Onsager's bound for 53 line charges in a round harmonic trap

53 classical line charges (or point vortices) move in a plane: 15 of kind A (charge q = 1, stiffness s = 1), 8 of kind B (charge q = 1, stiffness s = 3) and 30 of kind C (charge q = 2, stiffness s = 6). A pair at distance r has the energy −qq′ ln r, and the trap gives each particle qsρ²/2, where ρ is its distance from the centre. Enclose the lowest energy E₀.

Bounds are rounded outwards (lower ones down, upper ones up). Percentage gaps come from the printed bounds.

Onsager's idea is to smear each charge over a disc of radius a. By Newton's theorem that can only lower the repulsions, and it adds the self-energy q²(1/8 − ½ ln a). The result is a charged fluid, whose energy is convex in its density, so it can't lie below the fluid's equilibrium.

The fluid. A layer that encloses the charge y balances at ρ² = y/s, and adds (y/2)(1 − ln(y/s)) per unit charge, whose integral is y²(3/8 − ¼ ln(y/s)). Stiffer kinds lie inside, with empty gaps between them.
kind | y | ρ | energy
C | 0 to 60 | 0 to 3.162 | −722.327
B | 60 to 68 | 4.472 to 4.761 | −527.596
A | 68 to 83 | 8.246 to 9.11 | −1883.222
The total is −3133.145.

Smearing also raises a particle's trap energy by (1/4)qsa². The two costs are least at a² = q/s, when the disc has the fluid's density, and then total q²(3/8 − ½ ln a). The table uses the unrounded a.
kind | a | cost each | cost in all
A | 1 | 0.375 | 5.625
B | 0.5774 | 0.64965 | 5.197
C | 0.5774 | 2.59861 | 77.958
Subtracting 88.780 gives E₀ ≥ −3221.93.

The best of 300 numerical descents gives −3221.93 ≤ E₀ ≤ −3215.69. Its particles lie at these ρ:
kind | fluid | crystal | 2a | median distance to the nearest particle of any kind
A | 8.25–9.11 | 15 at 8.66 | 2.00 | 3.57
B | 4.47–4.76 | 8 at 4.60 | 1.15 | 1.97
C | 0.00–3.16 | 4 at 0.70–0.74, 10 at 1.61–1.74, 16 at 2.65–2.72 | 1.15 | 1.01

Overlapping discs account for 1.3% of the gap (uncertified, from unrounded values): 54 CC pairs within 1.15, the closest at 0.98. The rest is the smeared crystal's energy above the fluid's. Relative to Σq² = 143, the gap is 4.4%. Other shapes, each at its best size, do no better:
smearing | lower bound | gap
hollow rings | −3228.9 | 9.2%
Gaussian clouds | −3224.69 | 6.3%
discs of one radius, 0.599 | −3223.46 | 5.4%